The valence population of F in BeF from energy bounds alone

BeF has a bond of 1.37 Å, with z pointing from Be to F. Ĥ is the Coulomb Hamiltonian of 9 electrons (4 more are frozen) in 8 orbitals: 3σ² 4σ² 1π⁴ 5σ¹ of Hartree–Fock (ROHF) in cc-pVTZ, and the 3 virtual combinations closest to the ANO-RCC-MB space. Its rounded integrals define a finite-basis problem, not the continuum one. Energies are in mEh, with totals counted from E(ROHF) = −114.159 Eh. The spin-averaged Fock levels are 3σ −1552 (87% on F), 4σ −688 (97% on F), 1π −629 (95% on F), 5σ −136 (100% on Be), 2π 158 (95% on Be) and 6σ 413 (84% on Be). Percentages are uncertified weights of orbitals on atoms and, below, of vectors in excitations i → a of the ROHF determinant (only the largest are listed).

ψ is the lowest of 616 ²A₁ states (in C₂v), and A is the valence population of F, the number of electrons in its atomic orbitals. Operators are projected on these states. Atomic orbitals are the valence ANO-RCC-MB functions, projected on the active orbitals and Löwdin-orthogonalized. Enclose ⟨A⟩ in ψ from the concavity of the lowest energy of Ĥ + λA, using a sharp floor under the second level and these trial states, found anew at each λ in fixed orbitals: configuration interaction truncated by excitation rank. Bounds are rounded outwards. Widths are taken from the printed bounds; other table entries, intermediate steps and diagnostics use unrounded values.

As exceptions, the worked example's bounds on ⟨A⟩, its δ, each λ* and ratios quoted in the text come from the printed numbers. The Ritz bound U is rounded up, and Temple's L down.

Shell by shell, ROHF gives 2×0.8682 (3σ) + 2×0.9689 (4σ) + 4×0.9483 (1π) + 0.0028 (5σ) ≈ 7.470. A's spectrum lies between A₋ = 1 and A₊ = 8. With ψ as a trial state, the lowest ²A₁ level of Ĥ + λ(A − 7.47) obeys E₀(λ) ≤ E₀(0) + λ(⟨A⟩ − 7.47). So ⟨A⟩ is enclosed by a Ritz bound U ≥ E₀(0) and Temple's L = E − σ²/(β − E) ≤ E₀(±λ), where E and σ are a trial state's mean energy and spread. β is the second level (at λ = 0, 68% 4σ → 5σ) rounded down, and is proved by an untimed Cholesky factorization after lifting the lowest state. λ is in mEh.

CISD (79 functions) has U = −19.5. At λ = 200, L = −56.54 − 49.287²/(198 + 56.54) ≈ −66.1, so ⟨A⟩ ≥ 7.47 + (−66.1 + 19.5)/200 ≈ 7.23. At λ = −200, L = −23.38 − 73.607²/(425 + 23.38) ≈ −35.5, so ⟨A⟩ ≤ 7.47 + (−19.5 + 35.5)/200 ≈ 7.55.
λ | E | σ | β | L | ⟨A⟩
−1000 | −235.5 | 37.8 | 179 | −239.0 | ≤ 7.69
−500 | −77.6 | 54.2 | 364 | −84.4 | ≤ 7.60
−200 | −23.4 | 73.6 | 425 | −35.5 | ≤ 7.55
−100 | −17.3 | 73.2 | 421 | −29.5 | ≤ 7.57
−50 | −17.2 | 71.2 | 387 | −29.8 | ≤ 7.68
0 | −19.6 | 68.0 | 351 | −32.1 | –
50 | −24.4 | 63.7 | 314 | −36.5 | ≥ 7.13
100 | −32.1 | 58.5 | 277 | −43.2 | ≥ 7.23
200 | −56.5 | 49.3 | 198 | −66.1 | ≥ 7.23
500 | −210.2 | 107 | −71 | −292.7 | ≥ 6.92
1000 | −762.0 | 210 | −748 | −3933.1 | ≥ 3.55

Summed over excited states, the uncertified curvature −E₀″(0) is χ = 2×0.200²/419 (50% 1π → 2π) + 2×0.268²/541 (82% 1π → 2π) + 2×0.173²/674 (81% 4σ → 6σ) + 2×0.283²/1627 (50% 3σ → 6σ) + … ≈ 0.00100. If the uncertainty δ = U − L(0) = 12.6 and χ stayed constant, ±λ would give a width of 2δ/λ + χλ, which is least, 0.32, at λ* = √(25.2/0.00100) ≈ 160. Of the actual 0.32, rounding aside, about 65% comes from curvature, 31% from the errors of L and the rest from the error of U. Upper bounds E cannot replace L: doing so at λ = ±2 would claim [7.3979, 7.3999], and miss the true 7.4018.

For each trial space, trying round λ in a range set by λ*, the excitation gap and A's spread, and with the width in units of 0.0682, the distance from ROHF's 7.4700 to the uncertified true 7.4018:
trial | dimension | ms each | δ | λ* | best λ tried | lower | upper | width
ROHF | 1 | <0.1 | 100 | 450 | ±200 | 6.1 | A₊ | 28
CIS | 12 | 0.1 | 100 | 450 | ±500 | 6.3 | 7.7 | 21
CISD | 79 | 0.3 | 13 | 160 | ±200 | 7.23 | 7.55 | 4.7
CISDT | 258 | 3 | 0.26 | 23 | ±20 | 7.375 | 7.423 | 0.70
CISDTQ | 478 | 8 | 0.10 | 14 | 10, −20 | 7.385 | 7.417 | 0.47
CISDTQ5 | 588 | 13 | 0.0035 | 2.6 | ±2 | 7.3990 | 7.4047 | 0.084

From CISD to CISDTQ5, δ shrinks 3700-fold and the width 56-fold. The ROHF value, 7.46999, is first excluded by CISDT, and CISDTQ5 proves that correlation in this space lowers ⟨A⟩ by 0.0652 to 0.0710. The net charge on F, 7 − ⟨A⟩, lies in [−0.4047, −0.3990]. Of the uncertified shift, −0.0682, changes of occupation (chiefly 3σ −0.003, 4σ −0.005, 1π −0.023, 2π +0.023 and 6σ +0.009) supply −0.0266. The other −0.0416 is off-diagonal, A_pq times the density matrix, with its largest term from 1π–2π (4×0.221×(−0.0445) ≈ −0.039).

Varying Be–F, with new orbitals but λ kept near its best value above, CISDTQ5 gives:
Be–F | ROHF value | β − U | δ | λ | lower | upper
1.20 Å | 7.41 | 421 | 0.0027 | ±2 | 7.3437 | 7.3484
1.37 Å | 7.47 | 372 | 0.0035 | ±2 | 7.3990 | 7.4047
1.60 Å | 7.539 | 295 | 0.0030 | ±2 | 7.4601 | 7.4654
1.80 Å | 7.589 | 230 | 0.0017 | ±2 | 7.4987 | 7.5027
2.20 Å | 7.673 | 125 | 0.00020 | ±1 | 7.5303 | 7.5326

So ⟨A⟩ rises at each step from 1.20 Å to 2.20 Å.